Building a superpotential for a Woods–Saxon well, one function at a time

In the continuum in three dimensions, H = −21∇² + V(r), in MeV and fm, with V(r) = −50/(1 + e^((r − 3)/0.8)). Bound the lowest level E with ℓ = 0 and with ℓ = 1 by factorizing H. Errors are relative to the binding energy.

Bounds are rounded outwards (lower ones down, upper ones up). Errors come from the printed numbers, unless stated otherwise.

For ℓ = 0 and any φ(r), let A = d/dr − 1/r + φ. On reduced radial functions H = 21A†A + L, where L = V + 21(φ′ + 2φ/r − φ²), so E ≥ inf L (Barta), as A†A ≥ 0. If the solution of Au = 0 has a finite norm and energy, it gives the upper bound ⟨L⟩. Maximizing inf L is a convex problem. Of 27 candidate terms, each step adds the one that does best and can be rounded and proved in interval arithmetic, with near ties going to the shorter formula. A few of the others, picked by rank, are compared with it, using unrounded and uncertified optima. The tables give each step's bounds, L at a few radii, and the time to round and prove the lower bound. Errors are measured from the middle of the node count's interval.

1. Alone, r/(25 + r²) leaves an error of 8.3%. Using r e^(−0.04r²) instead would make it 1.1 times as large, and using r e^(−0.2r) instead would make it 1.4 times as large. With φ = 10r/(25 + r²), L = 630/(25 + r²) − 50/(1 + e^(1.25r − 3.75)) − 2520r²/(25 + r²)² ≥ −29.2, tightest at r ≈ 2.1. Here u = r (25 + r²)⁻⁵.
2. Adding r e^(−0.25r²) removes 65% of the error. That gain would be 81% as large with r/(4 + r²), under 1% with 1/√r and under 1% with a constant. With φ = 11.3r/(25 + r²) − 0.117r e^(−0.25r²), L = 711.9/(25 + r²) − 50/(1 + e^(1.25r − 3.75)) − 3156.09r²/(25 + r²)² − 7.371e^(−0.25r²) + 1.2285r²e^(−0.25r²) + 55.5282r²e^(−0.25r²)/(25 + r²) − 0.287469r²e^(−0.5r²) ≥ −27.75, tightest at r ≈ 0 and 2.3. Here u = r (25 + r²)^(−5.65) exp(−0.234e^(−0.25r²)).
3. Adding r e^(−0.2r) removes 61% of the error. That gain would be 98% as large with r/√(1 + r²), 72% with 1/(5 + r) and 55% with 1/r. The term r/(25 + r²) drops out. With φ = −0.24r e^(−0.25r²) + 0.65r e^(−0.2r), L = 40.95e^(−0.2r) − 2.73r e^(−0.2r) − 8.8725r²e^(−0.4r) − 50/(1 + e^(1.25r − 3.75)) − 15.12e^(−0.25r²) + 2.52r²e^(−0.25r²) + 6.552r²e^(−0.05r(4 + 5r)) − 1.2096r²e^(−0.5r²) ≥ −27.27, tightest at r ≈ 2.5.

A validated node count gives −26.9630 < E < −26.9629.
step | lower | error | upper | error | L(0.3) | L(1.1) | L(1.9) | L(2.8) | L(5) | time
1 | −29.2 | 8.3% | −26.78 | 0.68% | −23.6 | −26.1 | −29.0 | −27.2 | −16.4 | 10 ms
2 | −27.75 | 2.9% | −26.929 | 0.13% | −27.35 | −26.79 | −27.47 | −27.23 | −21.02 | 40 ms
3 | −27.27 | 1.1% | u ∉ L² | – | −25.38 | −27.22 | −27.03 | −27.18 | −23.56 | 30 ms

Refitting without one term multiplies the final unrounded error by 11 (r e^(−0.25r²)) and 38 (r e^(−0.2r)).

For ℓ = 1, L = V + 21(φ′ + 4φ/r − φ²).

1. Alone, r/(25 + r²) leaves an error of 16%. Using r e^(−0.2r) instead would make it 1.3 times as large, and using r e^(−0.04r²) instead would make it 1.4 times as large. With φ = 11r/(25 + r²), L = 1155/(25 + r²) − 50/(1 + e^(1.25r − 3.75)) − 3003r²/(25 + r²)² ≥ −14.9, tightest at r ≈ 2.6. Here u = r² (25 + r²)^(−11/2).
2. Adding r e^(−0.25r²) removes 67% of the error. That gain would be 80% as large with r/(4 + r²). With φ = 11.5r/(25 + r²) − 0.123r e^(−0.25r²), L = 1207.5/(25 + r²) − 50/(1 + e^(1.25r − 3.75)) − 3260.25r²/(25 + r²)² − 12.915e^(−0.25r²) + 1.2915r²e^(−0.25r²) + 59.409r²e^(−0.25r²)/(25 + r²) − 0.317709r²e^(−0.5r²) ≥ −13.5, tightest at r ≈ 0 and 2.7. Here u = r² (25 + r²)^(−5.75) exp(−0.246e^(−0.25r²)).
3. Adding e^(−0.1r) removes 61% of the error. That gain would be 99% as large with 1/(5 + r). With φ = 10.5r/(25 + r²) − 0.24r e^(−0.25r²) + 0.173e^(−0.1r), φ′ = −10.5(5 + r)(r − 5)/(25 + r²)² + 0.12(r² − 2)e^(−0.25r²) − 0.0173e^(−0.1r) and L ≥ −13.09, tightest at r ≈ 1.4 and 2.9.

A validated node count gives −12.82526 < E < −12.82525.
step | lower | error | upper | error | L(0.8) | L(1.7) | L(2.6) | L(3.7) | L(6) | time
1 | −14.9 | 16% | −12.754 | 0.56% | −4.9 | −11.5 | −14.9 | −12.3 | −11.3 | 10 ms
2 | −13.5 | 5.3% | −12.8210 | 0.033% | −12.26 | −12.28 | −13.46 | −12.48 | −12.89 | 30 ms
3 | −13.09 | 2.1% | −12.8230 | 0.018% | −10.29 | −12.93 | −13.02 | −12.65 | −12.90 | 60 ms

At step 3 the dual optimum (uncertified), the lowest-energy distribution that these terms can't rule out, puts probabilities 0.238, 0.709 and 0.053 at r ≈ 1.37, 2.91 and 6.69. Its ⟨r⟩ ≈ 2.74 and ⟨V⟩ ≈ −29.3 compare with the true 2.70 and −29.1.

These factorizations alone put the excitation energy between 13.83 and 14.45.